A particle in a convex hexagon

The vertices are A(0, 0), B(4, 0), C(6, 1), D(6, 2), E(2, 5) and F(1, 5). Bound the lowest eigenvalue λ of the continuum −∇² with hard walls.

Bounds are rounded outwards (lower ones down, upper ones up), and mean energies are rounded up. Gaps and errors come from the printed bounds.

Each side has a linear function d that vanishes on it, and a point's distance from it is d/|∇d|.

side | function | length | value at (3, 2) | length/distance
AB | d₁ = y | 4 | 2 | 2
BC | d₂ = 2y + 4 − x | √5 | 5 | 1
CD | d₃ = 6 − x | 1 | 3 | 1/3
DE | d₄ = 26 − 3x − 4y | 5 | 9 | 25/9
EF | d₅ = 5 − y | 1 | 3 | 1/3
FA | d₆ = 5x − y | √26 | 13 | 2

The area is S = 20.5, the perimeter P = 18.335, and the last column adds up to Q = 8.4444. As 23d₁ + 5d₄ + 3d₆ = 130, the inradius is R ≤ 130/(23 + 25 + 3√26) ≤ 2.054. With j = 2.4048255… the first zero of J₀, the classical inequalities for convex regions give:

name | inequality | bound
Hersch | λ ≥ (π/2R)² | 0.5848
Makai | λ ≥ (πP/4S)² | 0.4934
Faber–Krahn | λ ≥ πj²/S | 0.8862
Pólya–Szegő | λ ≤ j²Q/2S | 1.192
Pólya | λ ≤ (πP/2S)² | 1.974

Next, |∇ψ|² = (2/3)(∂yψ)² + (1/4)(∂xψ + ∂yψ)² + (1/12)(3∂xψ − ∂yψ)². The longest chords in these directions are 5×(0, 1) (between F and (1, 0)), (26/7)×(1, 1) (between A and (26/7, 26/7)) and (29/16)×(3, −1) (between C and (9/16, 45/16)). On a chord t×v, the squared derivative along v costs at least π²/t², so λ ≥ π²(2/75 + 49/2704 + 64/2523) ≥ 0.6923.

Barta's bound is the infimum of −∇²φ/φ for a positive φ. With φ = d₁ d₃^0.5 d₄^0.7 d₅^0.4 d₆^0.9 that ratio is

0.25/d₃² + 5.25/d₄² + 0.24/d₅² + 2.34/d₆² + 5.6/(d₁d₄) + 0.8/(d₁d₅) + 1.8/(d₁d₆) − 2.1/(d₃d₄) + 4.5/(d₃d₆) − 2.24/(d₄d₅) + 13.86/(d₄d₆) − 0.72/(d₅d₆).

Exact Bernstein coefficients on 23 triangles show it to be at least 0.69. At (2.7, 2.2), where d = (2.2, 5.7, 3.3, 9.1, 2.8, 11.3), it is 0.6922. This bound is below Faber–Krahn's.

Crouzeix–Raviart elements prove λ₂ ≥ 2.21, so Temple's bound is mean − variance/(2.21 − mean). The trial states are d₁d₂d₃d₄d₅d₆ times a polynomial. The mean energy and variance below belong to the polynomial that is best for Temple, and Rayleigh's upper bound has its own.

degree | terms | mean | variance | Temple | Rayleigh | gap/Rayleigh | time
0 | 1 | 1.211 | 0.7845 | 0.425 | 1.211 | 65% | 8 ms
1 | 3 | 1.068 | 0.241 | 0.856 | 1.059 | 19% | 10 ms
2 | 6 | 1.127 | 0.258 | 0.888 | 1.048 | 15% | 10 ms
4 | 15 | 1.172 | 0.2294 | 0.950 | 1.038 | 8.5% | 20 ms
6 | 28 | 1.180 | 0.2104 | 0.975 | 1.035 | 5.8% | 40 ms
8 | 45 | 1.1821 | 0.200 | 0.987 | 1.03314 | 4.5% | 60 ms

Lehmann–Goerisch with 816 quintic finite-element functions gives 1.032293 ≤ λ ≤ 1.032294. Measured from the latter, Temple's error at degree 8 is about 54 times Rayleigh's. At B, with 153.4°, ψ grows as r^1.17, but these polynomials as r².